Ground-state bootstrap of a soft mode with three components

On the whole of ℝ³, with ħ = 1, H = ½(p_x² + p_y² + p_z²) + V and
  V = −0.5(x² + y² + z²) + (x² + y² + z²)² + 0.5(x²y² + x²z² + y²z²) + 0.5xyz.
Bound the ground energy E₀ on both sides.

Bounds, including derived ones, are rounded outwards (lower ones down, upper ones up). Widths, growth factors and percentages come from the printed numbers, and keep two significant digits.

Expanded, V = x⁴ + 2.5x²y² + 2.5x²z² + y⁴ + 2.5y²z² + z⁴ + 0.5xyz − 0.5x² − 0.5y² − 0.5z². The ground state is invariant under (y, z) → (−y, −z), (x, z) → (−x, −z), (y, z) → (z, y) and (x, y) → (y, x). The partial derivatives of V are
  V_x = 4x³ + 5xy² + 5xz² + 0.5yz − x
  V_y = 5x²y + 4y³ + 5yz² + 0.5xz − y
  V_z = 5x²z + 5y²z + 4z³ + 0.5xy − z
Stationarity, ⟨[H, O]⟩ = 0, gives
  O = xp_x: ⟨p_x²⟩ = 4⟨x⁴⟩ + 5⟨x²y²⟩ + 5⟨x²z²⟩ + 0.5⟨xyz⟩ − ⟨x²⟩
So E₀ = ⟨ε⟩, with ε = 3x⁴ + 7.5x²y² + 7.5x²z² + 3y⁴ + 7.5y²z² + 3z⁴ + 1.25xyz − x² − y² − z².

Every state has ⟨O†O⟩ ≥ 0, and the ground state also has ⟨O†[H, O]⟩ ≥ 0, as O cannot lower its energy. For O = ∂_x + W, with a polynomial W, these are ⟨P⟩ ≥ 0 and ⟨N⟩ ≥ 0, where
  P = xV_x + W² − W_x, N = ½V_xx − 2WV_x + 0.5|∇W|², and likewise in the other variables.

From below:
  O = ∂_x + 1.6x + 0.1yz: P₁ = 4x⁴ + 5x²y² + 5x²z² + 0.01y²z² + 0.82xyz + 1.56x² − 1.6
  O = ∂_y + 1.6y + 0.1xz: P₂ = 5x²y² + 0.01x²z² + 4y⁴ + 5y²z² + 0.82xyz + 1.56y² − 1.6
  O = ∂_z + 1.6z + 0.1xy: P₃ = 0.01x²y² + 5x²z² + 5y²z² + 4z⁴ + 0.82xyz + 1.56z² − 1.6
  ε − 0.5P₁ − 0.5P₂ − 0.5P₃ = x⁴ + 2.495x²y² + 2.495x²z² + y⁴ + 2.495y²z² + z⁴ + 0.02xyz − 1.78x² − 1.78y² − 1.78z² + 2.4
This equals 1.58 + 0.5y²z² + 0.5x²z² + Σ vᵀGv, where the positive pivots of G's Gaussian elimination show that it is a sum of squares:
  v = (z², y², x², 1), G = [1, 0.9975, 0.9975, −0.8925; 0.9975, 1, 0.9975, −0.89; 0.9975, 0.9975, 1, −0.89; −0.8925, −0.89, −0.89, 0.82], pivots ≈ 1.0, 0.0050, 0.0037, 0.023
  v = (xy, z), G = [0.5, 0.01; 0.01, 0.005], pivots ≈ 0.50, 0.0048
Hence E₀ ≥ 1.58.

From above:
  O = ∂_x + 2.7x: N₄ = −21.6x⁴ − 27x²y² − 27x²z² − 2.7xyz + 11.4x² + 2.5y² + 2.5z² + 3.145
  O = ∂_y + 2.7y: N₅ = −27x²y² − 21.6y⁴ − 27y²z² − 2.7xyz + 2.5x² + 11.4y² + 2.5z² + 3.145
  O = ∂_z + 2.7z: N₆ = −27x²z² − 27y²z² − 21.6z⁴ − 2.7xyz + 2.5x² + 2.5y² + 11.4z² + 3.145
  −ε − 0.2N₄ − 0.2N₅ − 0.2N₆ = 1.32x⁴ + 3.3x²y² + 3.3x²z² + 1.32y⁴ + 3.3y²z² + 1.32z⁴ + 0.37xyz − 2.28x² − 2.28y² − 2.28z² − 1.887
This equals −2.9 + 0.7y²z² + Σ vᵀGv:
  v = (z², y², x², 1), G = [1.32, 1.3, 1.3, −1.15; 1.3, 1.32, 1.3, −1.15; 1.3, 1.3, 1.32, −1.14; −1.15, −1.15, −1.14, 1.013], pivots ≈ 1.3, 0.040, 0.030, 0.0034
  v = (xz, y), G = [0.7, 0.095; 0.095, 0.02], pivots ≈ 0.70, 0.0071
  v = (xy, z), G = [0.7, 0.09; 0.09, 0.02], pivots ≈ 0.70, 0.0084
Hence E₀ ≤ 2.9.

Give weight 1 to x, y and z and weight 2 to each momentum. Both conditions, for all O up to a total weight, and stationarity, for products of two such O, form a semidefinite program in the moments. Its least and greatest ⟨H⟩ bound E₀, and its duals are checked exactly. The width between the bounds is relative to the zero-point energy, E₀ − min V ≈ 2.17.

constraints | free moments | lower | upper | width | seconds
⟨V⟩ with position moments only | 4 | −0.0661 | none | — | 0.02
weight 2, without ⟨O†[H, O]⟩ ≥ 0 | 4 | 1.60 | none | — | 0.03
weight 2 (13 operators) | 5 | 1.60 | 2.78 | 0.54 | 0.05
weight 3 (32 operators) | 12 | 2.1047 | 2.186 | 0.037 | 0.1
weight 4 (71 operators) | 21 | 2.109499 | 2.1108 | 6.0×10⁻⁴ | 0.3
weight 5 (140 operators) | 38 | 2.10952857 | 2.1095300 | 6.6×10⁻⁷ | 1
weight 6 (259 operators) | 61 | 2.10952862 | 2.10952864 | 9.2×10⁻⁹ | 5

Trial states give E₀ ≤ 2.131 (Hartree product) and E₀ ≤ 2.10952863 (24 oscillator states a variable). The bootstrap's upper bound passes the first at weight 4.

With constraints left out at weight 4, each bound's distance from the opposite end of the best interval, [2.10952862, 2.10952863], grows by the factor in brackets:

restriction | lower | upper
no product of two momenta | 2.10931 (×7.4) | 2.1108 (×1.0)
no O above weight 2 mixes variables | 1.97 (×4700) | 2.38 (×210)
no O above weight 2 mixes three variables | 2.109497 (×1.1) | 2.1116 (×1.6)
⟨O†O⟩ only without momenta | 1.52 (×20000) | 2.185 (×59)
⟨O†[H, O]⟩ ≥ 0 only to weight 3, stationarity kept | 2.1047 (×160) | 2.186 (×60)

The same constraints bound other means. The further columns are uncertified.

mean of | certified at weight 4 | a loose optimum at weight 2, without ⟨O†[H, O]⟩ ≥ 0 | Hartree product state
x² | [0.24973, 0.25031] | 0.31 | 0.25
x²y² | [0.05709, 0.05738] | 0 within 10⁻⁴ | 0.060
x⁴ | [0.17458, 0.17531] | 0.28 | 0.17
p_x² | [1.02108, 1.02152] | 0.82 | 1.03

The variance of x is at least 0.249, so the dipole sum rule makes its polarizability at least 4 × 0.249² ≥ 0.248. A Gaussian with variances 0.24, 0.24 and 0.24 gives E₀ ≤ 2.1529, above the best upper bound by 2.0% of the zero-point energy. The harmonic approximation min V + ½Σω, with min V ≈ −0.064 and ω ≈ 0.35, 0.35, 1.46, gives 1.016, which is provably too low.